The order of the levels of a Woods–Saxon model of the protons in ⁶⁸Ni

In the continuum in three dimensions, H = −21∇² + V(r), in MeV and fm, with V(r) = −57/(1 + e^(1.5(r − 5.2))). The spin–orbit term −0.7(ℓ·s)V′/r is added, and so is the field of a uniformly charged ball of radius 5.2, which is 39/r outside it. The parameters are round model values. A level's label starts with its number of radial nodes plus one. In what order do the bound levels come, as 28 spin-½ particles fill them, and how short a proof does each step have?

Bounds are rounded outwards (lower ones down, upper ones up), and each staircase's heights away from the curve that it bounds, sometimes with an extra margin. Gaps between levels come from the printed numbers.

At a fixed energy ε, the reduced radial function obeys w″ = Qw, with Q = ℓ(ℓ + 1)/r² + (U − ε)/21 and U the whole potential. By Sturm's theorem its zeros count the sector's levels below ε, and raising Q can only remove zeros. So a staircase above Q can prove that one level is below ε, and a staircase below Q that the next is above. The table lists consecutive levels from a validated integration, with the running number of states. It then gives the gap to the next level, between the middles of their intervals and relative to the lower one's binding energy, a separating ε, and the fewest steps found for the two staircases, with at most 60 each and round radii.

level | E between | states | gap | ε | steps
1s1/2 | −37.75 and −37.74 | 2 | 19% | −36 | 5 + 2
1p3/2 | −30.64 and −30.63 | 6 | 5.5% | −29.8 | 32 + 27
1p1/2 | −28.97 and −28.96 | 8 | 22% | −26 | 11 + 6
1d5/2 | −22.64 and −22.63 | 14 | 16% | −21 | 20 + 11
1d3/2 | −18.940 and −18.939 | 18 | 2.0% | – | none found
2s1/2 | −18.562 and −18.561 | 20 | 25% | −17 | 11 + 7
1f7/2 | −13.97 and −13.96 | 28 | 36% | −12 | 17 + 15
2p3/2 | −8.966 and −8.965 | 32 | 14% | – | none found
1f5/2 | −7.730 and −7.729 | 38 | 13% | – | none found
2p1/2 | −6.724 and −6.723 | 40 | – | – | –
In this model the 28 particles close the 1f7/2 shell, at least 4.99 below 2p3/2.

Two of these pairs of staircases are written out below. On a step of height ±k², let a be k times its length. Then y = w′/w becomes k(y + k tanh a)/(k + y tanh a) for +k², and k(y − k tan a)/(k + y tan a) for −k². w starts at zero, and the last step adds a zero if it's entered with y < −k. A wall is an infinitely high step, which starts w at zero or ends the count. Each row gives the radius where a step ends, its height (proved in interval arithmetic), a, the new y and the zeros so far. The proof itself uses unrounded a and y.

For 2s1/2 < −17, ℓ = 0 and ℓ·s = 0, and a staircase above Q must give at least two zeros:
r | height | a | y | zeros
2.55 | −1.36 | 2.974 | −6.884 | 0
3.7 | −1.2 | 1.260 | 0.5548 | 1
4.1 | −1.04 | 0.4079 | 0.09240 | 1
4.3 | −0.93 | 0.1929 | −0.09418 | 1
4.5 | −0.79 | 0.1778 | −0.2588 | 1
4.7 | −0.64 | 0.1600 | −0.4093 | 1
4.9 | −0.47 | 0.1371 | −0.5491 | 1
5.2 | −0.19 | 0.1308 | −0.7268 | 1
5.6 | 0.18 | 0.1697 | −0.9206 | 1
6.3 | 0.67 | 0.5730 | −1.189 | 1
∞ | 1.01 | – | k ≈ 1.005 | 2

For 1f7/2 > −17, ℓ = 3 and ℓ·s = 3/2, and a staircase below Q must give no zeros:
r | height | a | y | zeros
2.15 | 1.204 | 2.359 | 1.117 | 0
2.75 | 0.197 | 0.2663 | 0.7448 | 0
3.3 | −0.258 | 0.2794 | 0.4217 | 0
4.8 | −0.471 | 1.029 | −0.3559 | 0
5.3 | −0.243 | 0.2465 | −0.5865 | 0
5.9 | 0.131 | 0.2172 | −0.7790 | 0
∞ | 0.626 | – | k ≈ 0.7912 | 0

For 1f7/2 < −12, ℓ = 3 and ℓ·s = 3/2, and a staircase above Q must give at least one zero:
r | height | a | y | zeros
1.3 | wall | – | ∞ | 0
1.9 | 5.481 | 1.405 | 2.641 | 0
2.3 | 1.697 | 0.5211 | 1.657 | 0
2.6 | 0.638 | 0.2396 | 1.240 | 0
2.85 | 0.146 | 0.09552 | 0.9750 | 0
3.1 | −0.147 | 0.09585 | 0.7538 | 0
3.4 | −0.364 | 0.1810 | 0.5237 | 0
3.7 | −0.548 | 0.2221 | 0.3074 | 0
4.4 | −0.659 | 0.5683 | −0.1698 | 0
4.6 | −0.586 | 0.1531 | −0.2982 | 0
4.8 | −0.48 | 0.1386 | −0.4200 | 0
5 | −0.346 | 0.1176 | −0.5346 | 0
5.2 | −0.19 | 0.08718 | −0.6415 | 0
5.4 | −0.021 | 0.02898 | −0.7408 | 0
5.7 | 0.233 | 0.1448 | −0.8615 | 0
6.1 | 0.526 | 0.2901 | −0.9880 | 0
∞ | 0.944 | – | k ≈ 0.9716 | 1

For 2p3/2 > −12, ℓ = 1 and ℓ·s = 1/2, and a staircase below Q must give at most one zero:
r | height | a | y | zeros
0.62 | 3.59 | 1.175 | 2.294 | 0
0.93 | 0.7 | 0.2594 | 1.478 | 0
1.2 | −0.23 | 0.1295 | 1.010 | 0
1.5 | −0.73 | 0.2563 | 0.6003 | 0
1.8 | −1 | 0.3000 | 0.2454 | 0
2.3 | −1.24 | 0.5568 | −0.3937 | 0
4.1 | −1.38 | 2.115 | 0.9969 | 1
4.5 | −1.21 | 0.4400 | 0.3358 | 1
4.8 | −1 | 0.3000 | 0.02394 | 1
5 | −0.78 | 0.1766 | −0.1331 | 1
5.3 | −0.61 | 0.2343 | −0.3330 | 1
5.6 | −0.33 | 0.1723 | −0.4816 | 1
5.9 | −0.06 | 0.07348 | −0.5842 | 1
6.5 | 0.19 | 0.2615 | −0.7193 | 1
∞ | 0.54 | – | k ≈ 0.7348 | 1